Stability against breakup of a biexciton with hole mass 5 and electron mass 1

Four point charges move in continuous three-dimensional space, with H = Σ pᵢ²/2mᵢ + Σᵢ<ⱼ qᵢqⱼ/rᵢⱼ and ħ = 1. Particles 1 to 4 have charges +1, +1, −1, −1 and masses 5, 5, 1, 1. E is the bottom of the spectrum, at zero total momentum, with identical particles symmetric in space. Labels such as 13 name groups of particles. Is there a bound state, and by how much?

All bounds are rounded outwards (lower ones down, upper ones up), with T and the required −V rounded up. Percentages come from the printed numbers and, except the first trial function's, are rounded down.

By the HVZ theorem the continuum starts at the lowest breakup into two fragments. A trial energy proves binding only against lower bounds on those. A fragment with no attraction counts as 0, and a pair with attraction −g/r and ν = 1/mᵢ + 1/mⱼ has −g²/(2ν). Triples are bounded below by a verified local energy (Barta) or by their pairs. Upper bounds come from Gaussians or from their own breakups. Rounded outwards:
13, 14, 23, 24: g = 1, ν = 1.2, energy [−0.41667, −0.41666]
123, 124: [−0.45247, −0.45077], at least 8.1% below its pair 13
134, 234: [−0.43894, −0.43649], at least 4.7% below its pair 13

The breakups, up to symmetry, are:
fragments | their charges | energy
13 + 24 | 0, 0 | [−0.83334, −0.83332]
123 + 4 | +1, −1 | [−0.45247, −0.45077]
134 + 2 | −1, +1 | [−0.43894, −0.43649]
12 + 34 | +2, −2 | 0
The lowest is 13 + 24.

A first trial function is exp(−Σ aᵢⱼrᵢⱼ²), with a₁₃ = a₁₄ = a₂₃ = a₂₄ = 0.084 and the rest zero. Its kinetic energy is (3/2)Σaν ≈ (3/2)(4 × 0.084 × 1.2) ≈ 0.605. Each ⟨1/r⟩ is √(8/(πΩ)), where Ω is the pair's resistance in a network of conductances aᵢⱼ: Ω₁₂ = 11.90, Ω₁₃ = Ω₁₄ = Ω₂₃ = Ω₂₄ = 8.929, Ω₃₄ = 11.90. The potential energy is 0.4626 − 4 × 0.5340 + 0.4626 ≈ −1.211. The total, about −0.606, is 27% short of −0.83334.

Sums of such Gaussians, symmetrized and with every aᵢⱼ locally optimized as a random search adds terms, under a growing cap on their widths, give in ball arithmetic the upper bounds U. Margins are relative, and rounded down.
Gaussians | U | margin below −0.83334 | seconds
1 | −0.773 | −7.25% | 0.05
3 | −0.849 | 1.87% | 0.1
8 | −0.875 | 4.99% | 0.4
20 | −0.88023 | 5.62% | 1.3
60 | −0.88105 | 5.72% | 3.8
200 | −0.88108 | 5.72% | 19

U first passes −0.83334 with three Gaussians. The system is bound, by at least 0.0477. A separate comparison with the clamped-nuclei curve of H₂ gives E ≥ −0.9500, so the binding energy is at most 0.117.

In the last trial state (⟨1/r⟩ is rounded so as to raise the energy, and ⟨r⟩ is uncertified):
pairs | qᵢqⱼ | ⟨1/r⟩ | ⟨r⟩ | ⟨r⟩ of the pair alone
12 | +1 | 0.43392 | 2.81 | –
13, 14, 23, 24 | −1 | 0.64859 | 2.38 | 1.80
34 | +1 | 0.39828 | 3.27 | –
Its potential energy is thus V ≤ −1.7621, and its kinetic energy is found to be T ≤ 0.42489/m₁ + 0.42489/m₂ + 0.35557/m₃ + 0.35557/m₄. For other masses the same state, best dilated, gives E ≤ −V²/(4T). That proves binding if it's below each breakup whose fragments don't have opposite charges, since a 1/r tail binds any that do. For example:
change | T | E ≤ | those breakups ≥ | verdict
m₁ × 0.8 | 0.90235 | −0.8602 | −0.8167 (13 + 24) | bound
m₁ × 1.25 | 0.86411 | −0.8983 | −0.8478 (13 + 24) | bound
m₃ × 0.8 | 0.96999 | −0.8002 | −0.7615 (13 + 24) | bound
m₃ × 1.25 | 0.80999 | −0.9583 | −0.9167 (13 + 24) | bound
m₁ and m₂ × 0.8 | 0.92359 | −0.8404 | −0.8000 (13 + 24) | bound
m₁ and m₂ × 1.25 | 0.84711 | −0.9163 | −0.8621 (13 + 24) | bound
m₃ and m₄ × 0.8 | 1.0589 | −0.7330 | −0.6897 (13 + 24) | bound
m₃ and m₄ × 1.25 | 0.73887 | −1.0505 | −1.0000 (13 + 24) | bound
At the original masses it's enough that −V ≥ 1.7138 > √(4 × 0.88110 × 0.83334). The repulsions add up to at most 0.8322 and can only raise thresholds, so they could all be 5.8% stronger.

Suppose that only one level of the trial state's symmetry lay below ρ = −0.83334, which isn't proved. With the state's variance of 0.00571 and ρ − U ≥ 0.0477, Temple's inequality would give E ≥ −0.88108930 − 0.00571/0.0477 ≥ −1.001, no better than −0.9500. A further calculation, which weights the residual by the inverse kinetic energy (Lehmann and Goerisch), would give −0.8811274. Without the hypothesis, this shows only that some level lies between that value and ρ.